Three qubits on a chain with Heisenberg exchange, and one mode with tilted coupling

With Pauli matrices X, Y, Z and an untruncated oscillator a, in units of a's quantum,
H = 0.25(Z₁ + Z₂ + Z₃) + 0.25(X₁X₂ + Y₁Y₂ + Z₁Z₂ + X₂X₃ + Y₂Y₃ + Z₂Z₃) + a†a + (0.5(X₁ − Z₂ + X₃) + 0.25(Z₁ + Z₃) − X₂)(a + a†).
Bound the ground energy E from below, by sums of squares and by constraints on the ground state's moments.

Bounds are rounded outwards (lower ones down, upper ones up). Gaps and percentages come from the printed numbers.

H is real and commutes with the relabelling (3 → 1, 1 → 3). A Ritz state with up to 25 quanta gives E ≤ −5.66674658, which is S ≈ 4.42 below the uncoupled level at −1.250. Dropping the square A†A with A = 0.5(X₁ − Z₂ + X₃) + 0.25(Z₁ + Z₃) − X₂ + a leaves −1.875 + 0.25(Z₁ + Z₂ + Z₃) + 1.25(X₁X₂ + X₂X₃) + 0.5(X₁Z₂ + Z₁X₂ + Z₁Z₂ − X₁X₃ + X₂Z₃ + Z₂X₃ + Z₂Z₃) + 0.25(Y₁Y₂ − X₁Z₃ − Z₁X₃ + Y₂Y₃) − 0.125Z₁Z₃, so E ≥ −5.7793, a gap of 0.025 S.

Any other squares A†A may be dropped too, if what remains acts on the qubits alone. Letting A combine a, a† and qubit operators of the same symmetry gives −5.6720, closing 95% of that gap. Further terms in A, the best pair first, with the runners-up in brackets:
Z₁Z₂Z₃a and Z₁Z₂Z₃a†: −5.6706, 97% closed (in their place, the pair with Y₁Z₂Y₃a would reach about −5.6706 and that with X₂a −5.6708).
X₂a and X₂a†: −5.6692, 98% closed (in their place, the pair with iZ₁Y₂Z₃a would reach about −5.6692 and that with X₁X₂X₃a −5.6698).
iY₂a and iY₂a†: −5.6678, 99% closed (in their place, the pair with Z₂a would reach about −5.6678 and that with iX₁Y₂X₃a −5.6682).
Y₁Z₂Y₃a and Y₁Z₂Y₃a†: −5.66729, 99.5% closed (in their place, the pair with X₁Z₂X₃a would reach about −5.66729 and that with X₁X₃a −5.66729).

Allowing every A that is linear in the oscillator is the same as minimizing ⟨H⟩ over moments of degree 2 with all ⟨A†A⟩ ≥ 0, and gives −5.66674663. An eigenstate also has ⟨[H, O]⟩ = 0.
A ground state has ⟨O†[H, O]⟩ ≥ 0 as well, since O cannot lower its energy. One case limits the fourth moment:
O = a²: ⟨X₁a†²a − Z₂a†²a + X₃a†²a + 0.5(Z₁a†²a + Z₃a†²a) − 2X₂a†²a + 2a†²a²⟩ ≤ 0.

In the table O runs over the products whose commutator fits the degree, and ⟨Oᵢ†[H, Oⱼ]⟩ is a positive matrix. A row keeps the bound from a subset of its constraints if that came out higher.
constraints | moments | lower bound | gap/S | time
degree 2: squares | 127 | −5.66674663 | 1.1e-8 | 30 ms
and [H, O] | 127 | −5.66674659* | 2.3e-9 | 30 ms
and O†[H, O] | 127 | −5.66674659* | 2.3e-9 | 0.3 s
degree 4: squares alone | 311 | −5.66674663 | 1.1e-8 | 0.3 s
and O†[H, O] for O = a² | 311 | −5.66674663 | 1.1e-8 | 0.3 s
and [H, O] | 311 | −5.66674659* | 2.3e-9 | 0.4 s
and O†[H, O] | 311 | −5.66674659* | 2.3e-9 | 8 s
*Proved, but the solver was too inaccurate to tell whether these constraints give more.
Squares of degree 4 alone gain nothing, as their quartic terms cannot cancel. The solver's residuals are bounded with the ground state's ‖aᵏψ‖ ≤ 3ᵏ, which follows from taking those powers for O. Maximizing ⟨H⟩ under the last row's constraints gives E ≤ −5.42 with no trial state.

With ⟨H⟩ held below the Ritz bound, the sixth row encloses these moments of the equal mixture of ground states:
moment | first row's optimum (uncertified) | proved
⟨Z₁⟩ | −0.514 | [−0.5136, −0.5134]
⟨Z₂⟩ | 0.414 | [0.4137, 0.4138]
⟨X₁X₂⟩ | −0.792 | [−0.7923, −0.7922]
⟨Y₁Y₂⟩ | −0.067 | [−0.0675, −0.0674]
⟨Z₁Z₂⟩ | −0.266 | [−0.2660, −0.2659]
⟨X₁a⟩ | −1.906 | [−1.9057, −1.9056]
⟨Z₁a⟩ | −1.137 | [−1.1368, −1.1367]
⟨X₂a⟩ | 2.013 | [2.0127, 2.0128]
⟨Z₂a⟩ | 0.923 | [0.9230, 0.9231]